Building the Kantorovich potential of three atoms on 6 sites of a square lattice

A finite lattice model has three atoms, at most one per site. The sites are A (0,0), B (0,1), C (0,2), D (1,2), E (2,2), F (0,3):

  A
  B
  C D E
  F

The soft-core pair energy 200/(1 + r⁶/64) is rounded to w = 197, 178, 100, 68, 22, 16 at squared distances r² = 1, 2, 4, 5, 8, 9. The mean occupations are ρ = A 0.3, B 0.4, C 0.5, D 0.9, E 0.5, F 0.4. A plan is a mixture of configurations (lists of occupied sites) with these means, and V is the least mean repulsion of any plan. No quantum state with these occupations has less.

The pair energies are
    B   C   D   E   F
A 197 100  68  22  16
B     197 178  68 100
C         197 100 197
D             197 178
E                  68

Given any potential u on the sites, call a configuration's repulsion minus its sum of u its net energy. If c is the lowest of the 20 net energies, averaging gives V ≥ c + Σ u_i ρ_i. Start from the potential of ρ less the one unit of charge nearest the site (its own first), rounded: u = A 99, B 274, C 316, D 340, E 190, F 221. The lowest is BEF, with c = 236 − 274 − 190 − 221 = −449, so V ≥ −449 + 786.7 = 337.7.

If every lowest configuration has at most k atoms in a set S, but ρ(S) > k, raising u on S by δ gains δ(ρ(S) − k), until a fuller configuration ties. Each step scans many sets for an S with a large gain. It lists the configurations that are lowest, then one that ties with them soonest and its present net energy.
1. S = D has ρ = 0.9 but gets none from BEF. ADF has 1 there, at 262 − 99 − 340 − 221 = −398, so δ = 51. Now u = (99, 274, 316, 391, 190, 221), c = −449, V ≥ 383.6.
2. S = DE has ρ = 1.4 but gets 1 from ADF, BEF. BDE has 2 there, at 443 − 274 − 391 − 190 = −412, so δ = 37. Now u = (99, 274, 316, 428, 227, 221), c = −486, V ≥ 398.4.
3. S = C has ρ = 0.5 but gets none from ADF, BDE, BEF. ACD has 1 there, at 365 − 99 − 316 − 428 = −478, so δ = 8. Now u = (99, 274, 324, 428, 227, 221), c = −486, V ≥ 402.4.
4. S = BCDF has ρ = 2.2 but gets 2 from ACD, ADF, BDE, BEF. BDF has 3 there, at 456 − 274 − 428 − 221 = −467, so δ = 19. Now u = (99, 293, 343, 447, 227, 240), c = −524, V ≥ 406.2.
5. S = CDEF has ρ = 2.3 but gets 2 from ACD, ADF, BDE, BDF, BEF. CDE has 3 there, at 494 − 343 − 447 − 227 = −523, so δ = 1. Now u = (99, 293, 344, 448, 228, 241), c = −526, V ≥ 406.5.

The lowest configurations can now be mixed into ρ, and such a plan attains the bound:
probability | configuration | repulsion | sum of u
0.3 | CDE | 197 + 100 + 197 = 494 | 1020
0.2 | ACD | 100 + 68 + 197 = 365 | 891
0.2 | BDF | 178 + 100 + 178 = 456 | 982
0.1 | ADF | 68 + 16 + 178 = 262 | 788
0.1 | BDE | 178 + 68 + 197 = 443 | 969
0.1 | BEF | 68 + 100 + 68 = 236 | 762
Hence V = 0.3·494 + 0.2·365 + 0.2·456 + 0.1·262 + 0.1·443 + 0.1·236 = 406.5, which is 108.18 below the mean field, Σ_{i<j} w_ij ρ_i ρ_j = 514.68. Relative to that 108.18, the gap was 64% initially, 21% after step 1, 3.8% after step 3 and 0.28% after step 4.

A state with this density exceeds V by its mean net energy above c. The next configurations are BCD (13 above), BCE (26 above), ADE (38 above), DEF (52 above), AEF (64 above) and CDF (65 above). So any state with this density, quantum or classical, whose repulsion is at most 407.8 has at least 90% of its probability on the six lowest ones.